Ranking seven arrangements of two electrons on three charges 3/2 at R = 2 bohr

Two electrons (three for doublets and quartets) move in the continuum around fixed charges Z = 3/2, 3/2 and 3/2. In atomic units Ĥ is the sum of h = −∇²/2 − ΣZ/r for each electron and the Coulomb energies among the electrons and among the centres. With R = 2, the shapes are:
(a) X(1), X(2) and X(3) lie on a line in that order, with spacing R (D∞h)
(b) X(1), X(2) and X(3) lie on a line in that order, with spacings R and 5R/4 (C∞v)
(c) X(1), X(2) and X(3) lie on a line in that order, with spacings R and 3R/2 (C∞v)
(d) X(1), X(2) and X(3) lie on a line in that order, with spacings R and 2R (C∞v)
(e) X(1) and X(3) are each a distance R from X(2), at an angle of 90° (C2v, in the yz plane)
(f) X(1) and X(3) are each a distance R from X(2), at an angle of 120° (C2v, in the yz plane)
(g) X(1), X(2) and X(3) form an equilateral triangle of side R (D3h)
How are their lowest singlets, triplets, doublets and quartets ordered?

Bounds are rounded outwards (lower ones down, upper ones up). Widths come from the printed bounds.

Each shape's own Coulomb energy, and certified bounds on its lowest one-electron levels, are:

shape | centres' energy | lower bounds on the levels of h
(a) | 2·(9/4)/2 + (9/4)/4 = 2.8125 | 1σg −2.6936, 1σu −2.2534, 2σg −1.9549
(b) | (9/4)/2 + (9/4)/2.5 + (9/4)/4.5 = 2.525 | 1σ −2.5461, 2σ −2.1269, 3σ −1.9316
(c) | (9/4)/2 + (9/4)/3 + (9/4)/5 = 2.325 | 1σ −2.4620, 2σ −2.0146, 3σ −1.8869
(d) | (9/4)/2 + (9/4)/4 + (9/4)/6 = 2.0625 | 1σ −2.3696, 2σ −1.9001, 3σ −1.7583
(e) | 2·(9/4)/2 + (9/4)/2.828 ≈ 3.05 | 1a₁ −2.8046, 1b₂ −2.3085, 2a₁ −2.1260
(f) | 2·(9/4)/2 + (9/4)/3.464 ≈ 2.900 | 1a₁ −2.7347, 1b₂ −2.2833, 2a₁ −2.0199
(g) | 3·(9/4)/2 = 3.375 | 1a₁′ −2.9800, 1e′ −2.3116, 1a₂″ −1.5648

The electrons' repulsion is positive, so filling those levels gives a lower bound, called bare. Bazley's bound restores part of the repulsion, by the Cauchy–Schwarz inequality 1/r₁₂ ≥ (Q r₁₂ Q)⁻¹ on a set Q of orbital pairs. Correlated Gaussians give the upper bound. If that lies below Bazley's bound ρ on the next level of the same symmetry (or a later one, if several are treated together), their residual, weighted by the inverse kinetic energy, gives a third lower bound (Temple and Lehmann). The lowest singlet has no node and so is totally symmetric, while for other spins the lower bounds are taken over every symmetry and Gaussians are tried in the likeliest. The leading configurations' weights are uncertified. Energies below include the centres' own, unrounded. Each enclosure's width is divided by the difference between the table's highest and lowest upper bounds, and braces group chains of overlapping enclosures.

singlet | lowest found | bare | Bazley | best enclosure | width
(a) | ¹Σg⁺ (1σg)² 84% | −2.575 | −1.920 | [−1.8963311, −1.8963206] | 0.012%
(b) | ¹Σ⁺ (1σ)² 79% | −2.568 | −1.922 | [−1.904261, −1.904041] | 0.25%
(c) | ¹Σ⁺ (1σ)² 80% | −2.599 | −1.941 | [−1.921009, −1.920733] | 0.31%
(d) | ¹Σ⁺ (1σ)² 89% | −2.677 | −2.009 | [−1.977778, −1.977604] | 0.20%
(e) | ¹A₁ (1a₁)² 91% | −2.564 | −1.912 | [−1.8915553, −1.8915358] | 0.022%
(f) | ¹A₁ (1a₁)² 87% | −2.570 | −1.915 | [−1.8938941, −1.8938745] | 0.022%
(g) | ¹A₁′ (1a₁′)² 95% | −2.585 | −1.907 | [−1.88882686, −1.88882180] | 0.0057%

So (d) < (c) < (b) < (a) < (f) < (e) < (g), with (d) the lowest of these by at least 0.056595. Of 21 comparisons with the upper bounds, the bare bounds settle 0, Bazley's 10 and the best 21. Without the centres' energy the order is (g) < (e) < (f) < (a) < (b) < (c) < (d).

triplet | lowest found | bare | Bazley | best enclosure | width
(a) | ³Σu⁺ 1σg 1σu 97% | −2.135 | −1.738 | [−1.73082814, −1.73082333] | 0.0011%
(b) | ³Σ⁺ 1σ 2σ 92% | −2.148 | −1.783 | [−1.779237, −1.779126] | 0.026%
(c) | ³Σ⁺ 1σ 2σ 70% | −2.152 | −1.810 | [−1.806957, −1.806792] | 0.039%
(d) | ³Σ⁺ 1σ 3σ 89% | −2.208 | −1.857 | [−1.84739, −1.84724] | 0.035%
(e) | ³B₂ 1a₁ 1b₂ 98% | −2.068 | −1.631 | [−1.6239084, −1.6238954] | 0.0030%
(f) | ³B₂ 1a₁ 1b₂ 97% | −2.119 | −1.705 | [−1.6954863, −1.6954754] | 0.0025%
(g) | ³E′ 1a₁′ 1e′ 99% | −1.917 | −1.426 | [−1.41970798, −1.41970410] | 0.00091%

So (d) < (c) < (b) < (a) < (f) < (e) < (g), with (d) the lowest of these by at least 0.040283. Of 21 comparisons with the upper bounds, the bare bounds settle 0, Bazley's 21 and the best 21. Without the centres' energy the order is (g) < (e) < (f) < (a) < (b) < (c) < (d).

doublet | lowest found | bare | Bazley | best enclosure | width
(a) | ²Σu⁺ | −4.829 | −3.306 | [−3.26682, −3.25739] | 4.7%
(b) | ²Σ⁺ | −4.695 | −3.288 | [−3.2844, −3.2598] | 12%
(c) | ²Σ⁺ | −4.614 | −3.305 | [−3.2908, −3.2783] | 6.2%
(d) | ²Σ⁺ | −4.577 | −3.344 | [−3.31220, −3.30716] | 2.5%
(e) | ²B₂ | −4.873 | −3.254 | [−3.2306, −3.2167] | 6.9%
(f) | ²B₂ | −4.854 | −3.286 | [−3.24924, −3.24661] | 1.3%
(g) | ²E′ | −4.897 | −3.144 | [−3.11382, −3.10587] | 3.9%

So (d) < {(c), (b), (a)} < (f) < (e) < (g), with (d) the lowest of these by at least 0.01636. Within braces, (c) lies below (a). Of 21 comparisons with the upper bounds, the bare bounds settle 0, Bazley's 14 and the best 19. Without the centres' energy the order is (g) < (e) < (f) < (a) < (b) < (c) < (d).

quartet | lowest found | bare | Bazley | best enclosure | width
(a) | ⁴Σu⁺ | −4.090 | −2.908 | [−2.87992, −2.87776] | 0.78%
(b) | ⁴Σ⁺ | −4.080 | −2.986 | [−2.97485, −2.97285] | 0.72%
(c) | ⁴Σ⁺ | −4.039 | −3.029 | [−3.01921, −3.01774] | 0.53%
(d) | ⁴Σ⁺ | −3.966 | −3.080 | [−3.057068, −3.056140] | 0.33%
(e) | ⁴B₂ | −4.194 | −2.881 | [−2.86618, −2.86222] | 1.4%
(f) | ⁴B₂ | −4.139 | −2.897 | [−2.875213, −2.874432] | 0.28%
(g) | ⁴A₂′ | −4.229 | −2.794 | [−2.778201, −2.777852] | 0.13%

So (d) < (c) < (b) < (a) < (f) < (e) < (g), with (d) the lowest of these by at least 0.036930. Of 21 comparisons with the upper bounds, the bare bounds settle 0, Bazley's 18 and the best 21. Without the centres' energy the order is (g) < (e) < (f) < (a) < (b) < (c) < (d).